Is there a gap in a qubit chain with the move 101 ↔ 110?

Each site of an infinite chain has the states |0⟩, |1⟩, and H = Σhᵢ, where hᵢ acts on 3 consecutive sites as P₁ + P₂, with orthogonal projectors on
P₁: |101⟩ − |110⟩
P₂: the span of |010⟩, |011⟩
Bound Δ, the infimum of the positive spectrum over all finite defects and domain walls between zero-energy states.

All bounds are rounded outwards (lower ones down, upper ones up). The percentage width comes from the printed bounds, as does the percentage after “at least”, which is rounded down.

The moves conserve the count N(1). Up to period 3, the repeating patterns on which no term acts are 0 and 1.

Upper bounds. H maps a finite defect in such patterns only to other shapes and positions of it, and any positive level among these is at least Δ. A search of hundreds of defects for low levels gave these examples:
- …000 10011 000… and …000 100101 000… form a closed class, which stays in place. On it 2H = [[5,−1], [−1,7]]. Here the lowest level is (6 − √2)/2 ≤ 2.293.
- …000 11 000… and …000 101 000… form a closed class, which stays in place. On it 2H = [[3,−1], [−1,5]]. Here the lowest level is (4 − √2)/2 ≤ 1.293.
- …000 111… cannot move. On it H = 1.
- …111 000… reaches more than 1000 shapes. Keeping 3, 10, 40, 200, 1000 of them, always adding the narrowest neighbour (widths up to 3, 5, 7, 10, 12), and minimizing ⟨H²⟩/⟨H⟩, which ignores zero modes, gives Δ ≤ 0.3451, 0.337136, 0.337049, 0.337049, 0.337049.

On 4 sites, h₁+h₂ splits the strings on which it acts into connected classes:
0010 (and 3 more with this spectrum): 1
0101 0110: [[3,−1], [−1,3]]/2, eigenvalues 1, 2
1010 1100: [[3,−1], [−1,1]]/2, characteristic polynomial 2x² − 4x + 1, eigenvalues (2 − √2)/2, (2 + √2)/2
1011 1101 1110: [[3,−1,0], [−1,2,−1], [0,−1,1]]/2, characteristic polynomial (x − 1)(4x² − 8x + 1), eigenvalues (2 − √3)/2, 1, (2 + √3)/2

On 5 sites, h₁+h₂+h₃ has these classes:
00010 (and 8 more with this spectrum): 1
00101 00110: [[3,−1], [−1,3]]/2, eigenvalues 1, 2
01010 01100: [[5,−1], [−1,3]]/2, characteristic polynomial 2x² − 8x + 7, eigenvalues (4 − √2)/2, (4 + √2)/2
01011 01101 01110: [[5,−1,0], [−1,4,−1], [0,−1,3]]/2, characteristic polynomial (x − 2)(4x² − 16x + 13), eigenvalues (4 − √3)/2, 2, (4 + √3)/2
10100 11000: [[3,−1], [−1,1]]/2, characteristic polynomial 2x² − 4x + 1, eigenvalues (2 − √2)/2, (2 + √2)/2
10101 10110 11001 11010 11100: [[4,−1,−1,0,0], [−1,4,0,−1,0], [−1,0,1,0,0], [0,−1,0,4,−1], [0,0,0,−1,1]]/2, characteristic polynomial (4x² − 10x + 3)(4x³ − 18x² + 21x − 5), eigenvalues 0.319, (5 − √13)/4, 1.42, (5 + √13)/4, …
10111 11011 11101 11110: [[3,−1,0,0], [−1,4,−1,0], [0,−1,2,−1], [0,0,−1,1]]/2, characteristic polynomial (x − 1)(2x³ − 8x² + 8x − 1), eigenvalues 0.145, 1, 1.40, 2.45

A short certificate, checked exactly, is M = 0.6{h₁,h₂} + 0.4{h₂,h₃} + 0.85{h₁,h₃} + 0.15{h₂,h₄} + {h₁,h₄} + ΣᵢΣ_P aᵢ(P) Pᵢ ≥ 0, where h = ΣP:
projector | a₁, a₂, a₃, a₄ | 1 − Σa
P₁ | 0.3, 0.32, 0.09, 0.01 | 0.28
P₂ | 0.01, 0.63, 0.05, 0.03 | 0.28
The anticommutators have total weight 1 at each distance up to 3, as in H², and farther terms commute and have products ≥ 0. So the translates of M add up to at most H² − 0.28H, and Δ ≥ 0.28.

Lower bounds. Let εₘ be the least nonzero level of m consecutive terms with open ends. Terms more than 2 apart commute, so their products are ≥ 0, and ‖h‖ ≤ 1. Squaring the block and adding its translates, as Knabe did, then gives Δ ≥ (mεₘ − 2²)/(m − 2), which no length below makes positive. More flexibly, a semidefinite program makes Σᵢⱼhᵢhⱼ/(m − |i − j|) − γΣhᵢ/m + Y⊗1 − 1⊗Y ≥ 0 on the block, where Y acts on the excited states of m − 1 terms, within each class of strings that they connect. Over all translates Y cancels and only distant products are missing, so H² ≥ γH and Δ ≥ γ.
m | largest matrix | εₘ ≥ | in the class of | unknowns in Y | γ | seconds
3 | 5 | 0.1453 | 10111 | 16 | 0.324 | 0.06
4 | 9 | 0.1463 | 101111 | 49 | 0.33630 | 0.1
5 | 14 | 0.1464 | 1011111 | 140 | 0.336975 | 0.2
6 | 28 | 0.1464 | 10111111 | 420 | 0.337041 | 0.5
7 | 48 | 0.1464 | 101111111 | – | not run | 0.06
8 | 90 | 0.1464 | 1011111111 | – | not run | 0.08
9 | 165 | 0.1464 | 10111111111 | – | not run | 0.2

What mattered at m = 6. Each version of that inequality is limited by a worst block state (uncertified), whose products at distance 0, 1, … add up to about the best γ, in units of its energy. With Y = 0 it has ≈0, ≈0, <1, 4, 58, 38% of its energy on successive terms, whereas Y forces equal shares.
version | % of its energy in the leading parts of h | products by distance | γ
Y = 0 | P₁: 82, P₂: 18 | 1.0000, −1.1724, 0.1890, ≈0, ≈0, ≈0 | 0.0165
no products beyond distance 2 | P₁: 69, P₂: 31 | 1.000, −0.871, 0.203 | 0.3315
full | P₁: 70, P₂: 30 | 1.000, −0.872, 0.204, 0.004, 0.001, ≈0 | 0.337041

So 0.337041 ≤ Δ ≤ 0.337049, a width of 0.0024% of the upper bound. The level ε₉ ≤ 0.1465, with ≈0, ≈0, ≈0, ≈0, ≈0, <1, 5, 57, 38% of its energy on successive terms, lies at least 56% below Δ: the ends put it inside the bulk gap.